Two protons and three neutrons in the 0p3/2 shell with pairing and a quadrupole force: bounds on the lowest T = 1/2 level

Two protons and three neutrons occupy one j = 3/2 orbit, a finite basis of 8 states, as in the simplest model of ⁹Be on a ⁴He core. In MeV,
H = −1.5 n₀ − 0.2 n₁ + 0.6 n₂ − 0.2 n₃,
where n_J counts the pairs of angular momentum J = 0, …, 3 (isospin 1 for even J, 0 for odd). The pair energies are those of a quadrupole–quadrupole attraction, rounded, with a further 0.5 MeV of attraction for J = 0. Bound E, the lowest of the four levels with isospin T = 1/2 and any total spin I.

After allowing for any numerical error, bounds are rounded outwards (lower ones down, upper ones up). The percentage comes from the printed numbers.

⟨H⟩ depends only on the mean n_J ≥ 0, so minimizing it under any conditions that every state obeys bounds E from below. There are 5·4/2 = 10 pairs, so E ≥ 10·(−1.5) = −15. Written as a sum over pairs, T² fixes Y = n₀ + n₂ at T(T + 1)/2 + 3·5·3/8 = 6. These sum rules give −9.800, at n₀ = 6 and n₁ = 4.

The square of the rank-k multipole operator (k = 1, …, 3) can't be negative. Recoupled into pairs, it is G_k = 5 + 2 Σ R_k(J) n_J ≥ 0, with R_k(J) = −4(−1)^J{3/2 3/2 J; 3/2 3/2 k} (a 6j symbol). The isovector one (k ≥ 1) is G′_k = 15 + 2 (Σ_(J even) − 3 Σ_(J odd)) R_k(J) n_J ≥ 0. The three holes form pairs too. In a channel of w = 2J + 1 (singlet) or 3(2J + 1) (triplet) states, reordering the operators counts h_J = n_J + w(1 − 2·5/8) ≥ 0 of them, so n₀ ≥ 3/4, n₁ ≥ 3/4, n₂ ≥ 15/4 and n₃ ≥ 7/4. The SO(5) quasi-spin Casimir gives n₀ = [(5 − v)(9 − v)/4 + t(t + 1) − 3/4]/4 at seniority v and reduced isospin t. State counting allows (v, t) = (1, 1/2) and (3, 1/2), with n₀ = 2 and 3/4, so n₀ ≤ 2.

Of these 11 inequalities the minimum violates six. Each step imposes the violated one that raises the bound most. Only the closest runners-up are named.
1. Imposing n₀ ≤ 2 gives E ≥ −1.4000, at n₀ = 2, n₁ = 4 and n₂ = 4. In its place, n₂ ≥ 15/4 would give −1.925, G₁ (which was −13) would give −6.913 and G₃ (which was −2.2) would give −6.913.
2. Imposing n₃ ≥ 7/4 gains nothing, but moves the minimum to n₀ = 2, n₁ = 9/4, n₂ = 4 and n₃ = 7/4.
3. G₁ = 5 − (30 n₀ + 22 n₁ + 6 n₂ − 18 n₃)/15 is −1.8 there. Imposing G₁ ≥ 0 gains nothing, but moves the minimum to n₀ = 2, n₁ = 63/40, n₂ = 4 and n₃ = 97/40.
Now all 11 hold, and n₃ ≥ 7/4 is no longer tight. The linear program's multipliers give a certificate, in which no term after the first is negative in this sector. Using Σ n_J = 10,
H = −1.4 + 2.1 (2 − n₀) + 0.8 (Y − 6) ≥ −1.4.
Leaving out one group at a time, the linear program falls to −1.925 without seniority, and can spare the G′_k, the even-rank G_k, the hole pairs or the odd-rank G_k.

Trial states in this sector bound E from above. The best T = 1/2 vector in 5 determinants (4 ms), with n_J ≈ 2.00, 1.20, 4.00, 2.80, gives E ≤ −1.3999. (The state of seniority 1 does as well, to three decimals.) Before rounding, the best vector is within 10⁻⁶ MeV of the linear program (<1 ms), so −1.4000 ≤ E ≤ −1.3999 MeV. The sum rules alone fell short by 400% of the 2.0999 MeV of binding below 0.7000, the mean energy of all T = 1/2 states.

At fixed I, Σ J(J + 1) n_J is fixed too, and each spin gets its own lower bound and upper bound.
I | levels | linear program | E ≤
1/2 | 1 | 1.22 | 1.23
3/2 | 1 | −1.40 | −1.39
5/2 | 1 | 1.22 | 1.23
7/2 | 1 | 1.22 | 1.23
The lowest T = 1/2 level lies at or below −1.39. Run on all 4 possible spins, the linear program proves that it has I = 3/2, the least bound among the rest being 1.22 at I = 1/2.